Bounds on the lowest ²E₁u and ⁴A₂g levels of H₆³⁺ (regular hexagon, R = 3 bohr)

Three electrons move in the continuum around fixed nuclei: H(1), H(2), H(3), H(4), H(5) and H(6) go round a regular hexagon of side R, where R = 3. In atomic units Ĥ = h₁ + h₂ + h₃ + 1/r₁₂ + 1/r₁₃ + 1/r₂₃, with h = −∇²/2 − 1/r_H(1) − 1/r_H(2) − 1/r_H(3) − 1/r_H(4) − 1/r_H(5) − 1/r_H(6). Energies omit the nuclear repulsion, 6·1/3 + 6·1/5.196 + 3·1/6 ≈ 3.655. The point group is D6h, with H(1) at (3.00, 0, 0) and the others placed by symmetry. In each of the sectors ²E₁u (transforming like x) and ⁴A₂g, the levels are E₀ ≤ E₁ ≤ …, with each multiplet counted once. Enclose E₀.

Bounds are rounded outwards (lower ones and ρ down, upper ones up). Percentage gaps come from the printed numbers.

The simplest bound unites the centres. With the hydrogen-like g_A = −∇²/2 − 6/r_A, h = (1/6)g_H(1) + (1/6)g_H(2) + (1/6)g_H(3) + (1/6)g_H(4) + (1/6)g_H(5) + (1/6)g_H(6), so dropping the repulsion and filling each g's shells gives at least −40.5 for doublets (1s² 2s) and −27 for quartets (1s 2s 2p). The states of h below −0.79 are counted by the eigenvalues above 1 of its Birman–Schwinger kernel. Expanding that in 1224 Sturmians, with a bound on the rest, shows that eigenvalue number 26 is at most 0.992, so there are only 25: 4×a₁g + 3×e₁u + 3×e₂g + b₁u + 3×a₂u + e₁g + b₂u + e₂u. Gaussian orbitals |i⟩ approximate those. Bounds on their residuals prove h ≥ Σ eᵢ|i⟩⟨i| − 0.79(1 − P), where P projects on all 25. These are the main ones used below, with their radius about the centre of charge and their e:

orbital | √⟨r²⟩ | e
1a₁g | 2.78 | −1.9090
1e₁u | 3.05 | −1.7879
1e₂g | 3.27 | −1.5880
1b₁u | 3.41 | −1.4346
2a₁g | 2.9 | −1.3363

Without repulsion a configuration has its bare energy, the sum of its e. Bazley's projection restores part of the repulsion: by Cauchy–Schwarz, 1/r₁₂ is at least the operator that is (Q r₁₂ Q)⁻¹ on a set Q of orbital pairs and 0 elsewhere. One use of it is to split Ĥ into pairs, as half the sum of hᵢ + hⱼ + 2/rᵢⱼ. Each term is then above −3.269 (³E₁u) as a triplet and −3.316 (¹A₁g) as a singlet. That gives (3/4)(−3.269 − 3.316) ≥ −4.939 for doublets, which have on average 3/2 pairs of each kind, and (3/2)(−3.269) ≥ −4.904 for quartets, whose three pairs are all triplets. With the three projected repulsions kept together, a state with an electron outside P is only known to lie above the other two electrons' bound plus that electron's −0.79. That is a ceiling on the bounds, at −3.539 − 0.79 = −4.329 for doublets and −3.475 − 0.79 = −4.265 for quartets. With all pairs in Q, the sectors with the lowest bounds are:

sector | lowest configuration | bare | configurations | E₀ ≥
²E₁u | (1a₁g)² 1e₁u | −1.9090 − 1.9090 − 1.7879 = −5.6059 | 471 | −4.806
²E₂g | 1a₁g (1e₁u)² | −1.9090 − 1.7879 − 1.7879 = −5.4848 | 471 | −4.724
²A₁g | 1a₁g (1e₁u)² | −1.9090 − 1.7879 − 1.7879 = −5.4848 | 267 | −4.634
²A₂g | 1a₁g (1e₁u)² | −1.9090 − 1.7879 − 1.7879 = −5.4848 | 211 | −4.593
²B₁u | 1a₁g 1e₁u 1e₂g | −1.9090 − 1.7879 − 1.5880 = −5.2849 | 229 | −4.500
⁴A₂g | 1a₁g (1e₁u)² | −1.9090 − 1.7879 − 1.7879 = −5.4848 | 111 | −4.783
⁴B₂u | 1a₁g 1e₁u 1e₂g | −1.9090 − 1.7879 − 1.5880 = −5.2849 | 100 | −4.617
⁴B₁u | 1a₁g 1e₁u 1e₂g | −1.9090 − 1.7879 − 1.5880 = −5.2849 | 100 | −4.589
⁴E₁u | 1a₁g 1e₁u 1e₂g | −1.9090 − 1.7879 − 1.5880 = −5.2849 | 202 | −4.545
⁴E₂g | (1e₁u)² 1e₂g | −1.7879 − 1.7879 − 1.5880 = −5.1638 | 194 | −4.458

The next bare energies in ²E₁u are (1e₁u)³ at −5.3637, 1a₁g 1e₁u 1e₂g at −5.2849 and 1a₁g 1e₁u 2a₁g at −5.0332. The next bare energies in ⁴A₂g are 1a₁g (1e₂g)² at −5.0850, (1e₁u)² 2a₁g at −4.9121 and 1e₁u 1e₂g 1b₁u at −4.8105. With Q limited to pairs of the lowest orbitals (29 s in all), the ceiling and the first two levels' bounds are:

orbitals | ²E₁u ceiling | E₀ ≥ | E₁ ≥ | ⁴A₂g ceiling | E₀ ≥ | E₁ ≥
3 | −4.336 | −5.072 | −4.965 | −4.288 | −5.086 | −4.816
5 | −4.336 | −4.818 | −4.818 | −4.272 | −4.795 | −4.664
6 | −4.336 | −4.818 | −4.817 | −4.272 | −4.794 | −4.664
8 | −4.330 | −4.814 | −4.587 | −4.268 | −4.792 | −4.514
12 | −4.329 | −4.811 | −4.584 | −4.267 | −4.790 | −4.513
20 | −4.329 | −4.807 | −4.577 | −4.266 | −4.785 | −4.331
25 | −4.329 | −4.806 | −4.575 | −4.265 | −4.783 | −4.327

For a normalized ψ of K symmetrized correlated Gaussians, λ = ⟨Ĥ⟩ is an upper bound and r = (Ĥ − λ)ψ is the residual. If λ < ρ ≤ E₁, then (Ĥ − E₀)(Ĥ − ρ) ≥ 0, which gives Temple's E₀ ≥ λ − ‖r‖²/(ρ − λ). Even with half its kinetic energy, h is certified to stay above −3.1. So with T the electrons' kinetic energy and any s > 0, Ĥ + c ≥ (T + s)/2 for c = 9.3 + s/2. Dividing the product by Ĥ + c discounts the residual's short wavelengths, and gives the weighted bound E₀ ≥ λ − μ(ρ + c)/(ρ − λ) for a certified μ ≥ 2⟨r|(T + s)⁻¹|r⟩. Both norms are rounded up far enough to cover the rounding of λ.

²E₁u has ρ = −4.575, s = 2 and c = 10.3:

K | λ | ‖r‖² | μ | Temple's bound | weighted bound | seconds
1 | −4.517 | 0.776 | 0.228 | no bound | no bound | 0.2
2 | −4.639 | 0.834 | 0.167 | −17.7 | −19.578 | 0.4
4 | −4.699 | 0.787 | 0.106 | −11.05 | −9.593 | 1.1
8 | −4.751 | 0.621 | 0.0547 | −8.28 | −6.531 | 2.6
16 | −4.777 | 0.502 | 0.0257 | −7.27 | −5.506 | 8.6
32 | −4.788 | 0.335 | 0.0107 | −6.37 | −5.076 | 26
64 | −4.7925 | 0.205 | 0.00361 | −5.736 | −4.8876 | 110

In the last row ρ − λ = 0.2175, so the weighted bound subtracts 0.00361·5.725/0.2175 ≤ 0.0951.

⁴A₂g has ρ = −4.327, s = 2 and c = 10.3:

K | λ | ‖r‖² | μ | Temple's bound | weighted bound | seconds
1 | −4.653 | 0.882 | 0.151 | −7.36 | −7.420 | 0.2
2 | −4.703 | 0.694 | 0.0738 | −6.55 | −5.876 | 0.4
4 | −4.746 | 0.539 | 0.0382 | −6.04 | −5.291 | 1.1
8 | −4.766 | 0.435 | 0.0162 | −5.757 | −4.987 | 3.1
16 | −4.7724 | 0.280 | 0.00617 | −5.402 | −4.8552 | 8.6
32 | −4.7749 | 0.167 | 0.00173 | −5.148 | −4.7980 | 29
64 | −4.77558 | 0.0829 | 0.000428 | −4.961 | −4.78128 | 120

In the last row ρ − λ = 0.44858, so the weighted bound subtracts 0.000428·5.973/0.44858 ≤ 0.00570.

Here are the lower bounds together. In brackets is each one's gap to the best upper bound, relative to the ionization energy (the ion's ground energy, from a separate trial function, less this level's upper bound: −3.535 + 4.792 = 1.257 for ²E₁u) and the mean electron repulsion (0.676 for ⁴A₂g).

method | ²E₁u | ⁴A₂g
united centres | −40.5 (2841%) | −27 (3288%)
bare | −5.6059 (65%) | −5.4848 (105%)
pairs | −4.939 (12%) | −4.904 (19%)
Bazley, 25 orbitals | −4.806 (1.1%) | −4.783 (1.1%)
Temple | −5.736 (75%) | −4.961 (27%)
weighted | −4.8876 (7.6%) | −4.78128 (0.84%)
E₀ ∈ | [−4.806, −4.7925] | [−4.78128, −4.77558]

⁴A₂g − ²E₁u is in [0.01122, 0.03042], and the first row whose bound on ⁴A₂g proves that order is "Bazley, 25 orbitals". Adding at least 3.654 for the centres puts ²E₁u above −1.152, at least 0.348 above separated ground-state H + H + H + H⁺ + H⁺ + H⁺ (−1/2 − 1/2 − 1/2 = −1.5). Adding at least 3.654 for the centres puts ⁴A₂g above −1.128, at least 0.372 above separated ground-state H + H + H + H⁺ + H⁺ + H⁺. The lowest doublet is ²E₁u, as the same methods give ²E₂g ≥ −4.724, ²A₁g ≥ −4.634, ²A₂g ≥ −4.593 and at least −4.500 in every other sector. The lowest quartet is ⁴A₂g, as the same methods give ⁴B₂u ≥ −4.617, ⁴B₁u ≥ −4.589, ⁴E₁u ≥ −4.545 and at least −4.458 in every other sector. The last trial functions have these means, which are not bounds (Σ runs over the electrons or their pairs, and equivalent centres are averaged):

state | kinetic energy | r₁₂ | Σ1/rᵢⱼ | Σ1/r_H(1)
²E₁u | 1.348 | 4.72 | 0.719 | 1.143
⁴A₂g | 1.458 | 4.86 | 0.676 | 1.152